Bound states of a network with seven attractive vertices and four leads

The wires are AB, AD, BC, CH, DE, DF, EG, EH, EK, FI, GJ, JK of length 1. Half-infinite leads start at B, C (two of them) and D. A continuous ψ has the energy ∫ψ′² + Σαψ(vertex)², with α = −1 at C, D, G, H, I, J and K; α = 0 at B and E; α = 2 at A and F. Count the levels λ = −κ² below the continuum, and bound them.

Bounds on λ and κ are rounded outwards (lower ones down, upper ones up), and for the supersolution κ coth κℓ is rounded down and κ/sinh κℓ up. Percentages and factors come from the printed bounds, and are rounded up.

For given vertex values, named after the vertices, the least energy is approached with ψ linear on the wires and nearly constant on the leads:

4A² + 2B² + C² + 2D² + 4E² + 4F² + G² + H² + J² + K² − 2AB − 2AD − 2BC − 2CH − 2DE − 2DF − 2EG − 2EH − 2EK − 2FI − 2GJ − 2JK
= 4(A − B/4 − D/4)² + (7/4)(B − 4C/7 − D/7)² + (3/7)(C − D/3 − 7H/3)² + 4(F − D/4 − I/4)² − (1/4)(I + D)² + (5/3)(D − 3E/5 − H/5)² − (7/5)(H + 6E/7)² + (31/7)(E − 7G/31 − 7K/31)² + (24/31)(G − 31J/24 − 7K/24)² − (7/24)(J + 31K/7)² + (45/7)K².

With three negative squares, there are exactly three negative levels.

Cutting every wire at its midpoint lowers all levels, and forcing ψ = 0 at a vertex's neighbours raises the lowest. Either way, each attractive vertex is left at the centre of a star, whose κ solves one equation.

vertex | cut star | pinned star
C | κ[2 + 2 tanh(κ/2)] = 1, κ ≤ 0.416 | unbound: Σ1/ℓ = 2 ≥ 1
D | κ[1 + 3 tanh(κ/2)] = 1, κ ≤ 0.553 | unbound: Σ1/ℓ = 3 ≥ 1
G, H, J, K | κ[2 tanh(κ/2)] = 1, κ ≤ 1.044 | unbound: Σ1/ℓ = 2 ≥ 1
I | κ[tanh(κ/2)] = 1, κ ≤ 1.544 | unbound: Σ1/ℓ = 1 ≥ 1

So λ₁ ≥ −2.39. No pinned star binds, though the network does.

For given vertex values, the least energy plus κ²∫ψ² is a quadratic form. Its matrix Q has the diagonal α + κ×(leads) + Σκ coth κℓ and the off-diagonals −κ/sinh κℓ. At κ = 0.87, (κ coth κℓ, κ/sinh κℓ) is (1.240, 0.885) for ℓ = 1. Rounded down and applied to (2, 2, 5, 7, 19, 6, 42, 15, 23, 51, 42), Q gives

A: 4.480×2 − 0.885×(2 + 7) = 0.995
B: 3.350×2 − 0.885×(2 + 5) = 0.505
C: 3.220×5 − 0.885×(2 + 15) = 1.055
D: 3.590×7 − 0.885×(2 + 19 + 6) = 1.235
E: 4.960×19 − 0.885×(7 + 42 + 15 + 42) = 0.43
F: 4.480×6 − 0.885×(7 + 23) = 0.33
G: 1.480×42 − 0.885×(19 + 51) = 0.21
H: 1.480×15 − 0.885×(5 + 19) = 0.96
I: 0.240×23 − 0.885×6 = 0.21
J: 1.480×51 − 0.885×(42 + 42) = 1.14
K: 1.480×42 − 0.885×(19 + 51) = 0.21

Such a positive vector with no negative row (a supersolution) makes Q positive semidefinite, so λ₁ ≥ −0.7569. In general Q has one negative pivot for each level below −κ². Take the pivots from A to K.

At κ = 0.858 they are 4.47, 3.15, 2.93, 3.37, 4.70, 4.22, 1.30, 1.01, 0.048, 0.849, 0.0014, and at 0.857 the negative one is K's −0.0047, so −0.7362 ≤ λ₁ ≤ −0.7344.
At κ = 0.784 they are 4.39, 2.99, 2.69, 3.18, 4.53, 4.12, 1.21, 0.879, −0.0019, 0.759, 0.019, and at 0.783 the negative ones are I's −0.0025 and K's −0.11, so −0.6147 ≤ λ₂ ≤ −0.6130.
At κ = 0.273 they are 4.05, 2.08, 1.13, 2.07, 3.63, 3.52, 0.776, −0.234, −0.236, 0.383, 0.037, and at 0.272 the negative ones are H's −0.24, I's −0.24 and K's −0.030, so −0.07453 ≤ λ₃ ≤ −0.07398.

Against those upper bounds, κ² of the deepest cut stars overstates the binding energies by at most a factor of 3.3, 78% and a factor of 15, and the supersolution, with κ set just above the numerical ground state's, overstates the first by at most 3.1%.

With R the inverse of the zero-energy form's matrix, changing one α by −1/Rᵥᵥ makes that form singular, and a level passes through zero.

vertex | α | Rᵥᵥ | the count becomes
A | 2 | 13/45 | 4 for α < −19/13 ≈ −1.46
B | 0 | 7/45 | 4 for α < −45/7 ≈ −6.43
C | −1 | −53/45 | 2 for α ≥ −8/53 ≈ −0.151
D | −1 | 3/5 | 4 for α < −8/3
E | 0 | 7/45 | 4 for α < −45/7 ≈ −6.43
F | 2 | 0 | 3 for every α
G | −1 | 7/45 | 4 for α < −52/7 ≈ −7.43
H | −1 | −3/5 | 2 for α ≥ 2/3
I | −1 | −17/5 | 2 for α ≥ −12/17 ≈ −0.706
J | −1 | −17/45 | 2 for α ≥ 28/17 ≈ 1.65
K | −1 | 7/45 | 4 for α < −52/7 ≈ −7.43